Bounds on the spread of a π₁ hole in 4-pyrone

4-Pyrone, C₅H₄O₂, is the planar ring O–CH–CH–C(O)–CH–CH, numbered 1 to 6 in that order, with O7 on C4. The ring atoms lie on a circle in the yz plane, with z pointing from its centre to O1 and numbers increasing from +z towards +y, and outside bonds are radial. Its bonds, and their symmetric copies, are O1–C2 = 1.34, C2–C3 = 1.36, C3–C4 = 1.47, C4–O7 = 1.23 and C–H = 1.09 Å. Ĥ is the Coulomb Hamiltonian of 8 π electrons (42 more are frozen) in 7 orbitals: π₁² π₂² π₃² π₄² of Hartree–Fock (RHF) in cc-pVDZ, and the 3 virtual π combinations closest to the STO-3G space. Its rounded integrals define a finite-basis problem, not the continuum one. Energies are in eV, with totals counted from E(RHF) = −341.382 Eh. The Fock levels are π₁ −18.23 (66% on O1), π₂ −14.39 (44% on O7), π₃ −10.91 (26% each on C2 and C6), π₄ −9.59 (27% on O7), π₅ 4.87 (28% on C4), π₆ 6.09 (26% each on C3 and C5) and π₇ 11.25 (34% on C4). Percentages are uncertified weights of orbitals on atoms and, below, of vectors in excitations i → a of the RHF determinant (only the largest are listed).

ψ is the lowest of 260 ¹A₁ states (in C₂v). An electron is suddenly removed from π₁. Bound the probability F(t) that the ion is left less than t above ψ, from k Lanczos steps on the normalized hole state. Their diagonal and off-diagonal elements a_k and b_k are fixed by its first 2k energy moments (ψ comes from an untimed, verified diagonalization). Bounds are rounded outwards. Widths are taken from the printed bounds; other table entries, intermediate steps and diagnostics use unrounded values.

The π₁ spin orbital has occupation 0.9946, and its hole spreads over 404 ²B₁ states with mean a₁ = 17.954, against Koopmans' 18.23. The variance, b₁² = 4.571², is 36% π₁ π₄ → π₅, 14% π₁² → π₅ and 11% π₁ π₃ → π₆. By Cantelli, F(10) ≤ 4.571²/(4.571² + 7.954²) ≈ 0.249 and F(34) ≥ 16.046²/(4.571² + 16.046²) ≈ 0.924.

With a₂ = 32.953 and b₂ = 9.747, the orthonormal polynomials at t = 22 are p₁ = 4.046/4.571 = 0.8851 and p₂ = (−10.953×0.8851 − 4.571)/9.747 = −1.4636. So a line at 22 can hold at most 1/(1 + 0.8851² + 1.4636²) ≈ 0.255. It does so when the Lanczos matrix is extended to 3×3 with the diagonal element 22 − 9.747×0.8851/(−1.4636) ≈ 27.9, which gives the rounded weights 0.7206 at 15.7, 0.2547 at 22 and 0.0247 at 41.1. By the Chebyshev–Markov–Stieltjes inequalities, its weight below t, without and with that line, encloses the true one: F(22) is in [0.720, 0.976]. No gap is needed.

The chain goes on with (a, b) = (35.3, 12.5), (41.0, 17.8), …, and 32 steps take 8 ms. The table bounds F(t), and its last row the most that any cell of a fine partition of the energy axis can hold:
t | k = 1 | k = 2 | k = 4 | k = 8 | k = 16 | k = 32
10 | [0, 0.249] | [0, 0.059] | [0, 0.009] | [0, 0.006] | [0.002, 0.003] | [0.002, 0.003]
14 | [0, 0.573] | [0, 0.311] | [0, 0.149] | [0.001, 0.090] | [0.002, 0.042] | [0.009, 0.010]
16 | [0, 0.846] | [0, 0.796] | [0, 0.788] | [0.004, 0.736] | [0.016, 0.677] | [0.262, 0.271]
18 | [0, 1] | [0.151, 0.962] | [0.398, 0.915] | [0.567, 0.880] | [0.665, 0.851] | [0.790, 0.801]
20 | [0.166, 1] | [0.540, 0.970] | [0.649, 0.946] | [0.743, 0.910] | [0.787, 0.886] | [0.825, 0.870]
22 | [0.439, 1] | [0.720, 0.976] | [0.751, 0.966] | [0.802, 0.940] | [0.838, 0.916] | [0.867, 0.881]
26 | [0.755, 1] | [0.845, 0.988] | [0.866, 0.981] | [0.884, 0.976] | [0.905, 0.962] | [0.919, 0.949]
34 | [0.924, 1] | [0.924, 1] | [0.950, 0.996] | [0.967, 0.989] | [0.976, 0.984] | [0.979, 0.983]
any one line | ≤ 1 | ≤ 0.95 | ≤ 0.85 | ≤ 0.82 | ≤ 0.73 | ≤ 0.51

Diagonalization (uncertified) finds the main lines 0.25 at 15.45 (24% π₄² → π₅), 0.50 at 16.53 (43% π₁ hole), 0.067 at 19.81 (22% π₂ π₃ → π₆) and 0.041 at 22.86 (18% π₂ π₄ → π₅). The widest interval left, at t = 20, is 0.19 eV from the line at 19.81. By k = 32, at least 49% of the π₁ hole is provably outside its strongest line.

For each hole, the same bounds on F at a window's two ends bound the weight in it:
hole | occupation | a₁ | b₁ | k | heaviest Ritz line | window | weight in it
π₁ | 0.995 | 17.95 | 4.57 | 32 | 0.499 at 16.54 | 15 to 19 | [0.788, 0.797]
π₂ | 0.979 | 15.18 | 4.11 | 32 | 0.654 at 12.73 | 11 to 15 | [0.653, 0.654]
π₃ | 0.967 | 11.40 | 2.42 | 32 | 0.936 at 10.84 | 9 to 13 | [0.935, 0.936]
π₄ | 0.967 | 10.20 | 4.04 | 32 | 0.910 at 9.11 | 7 to 11 | [0.910, 0.911]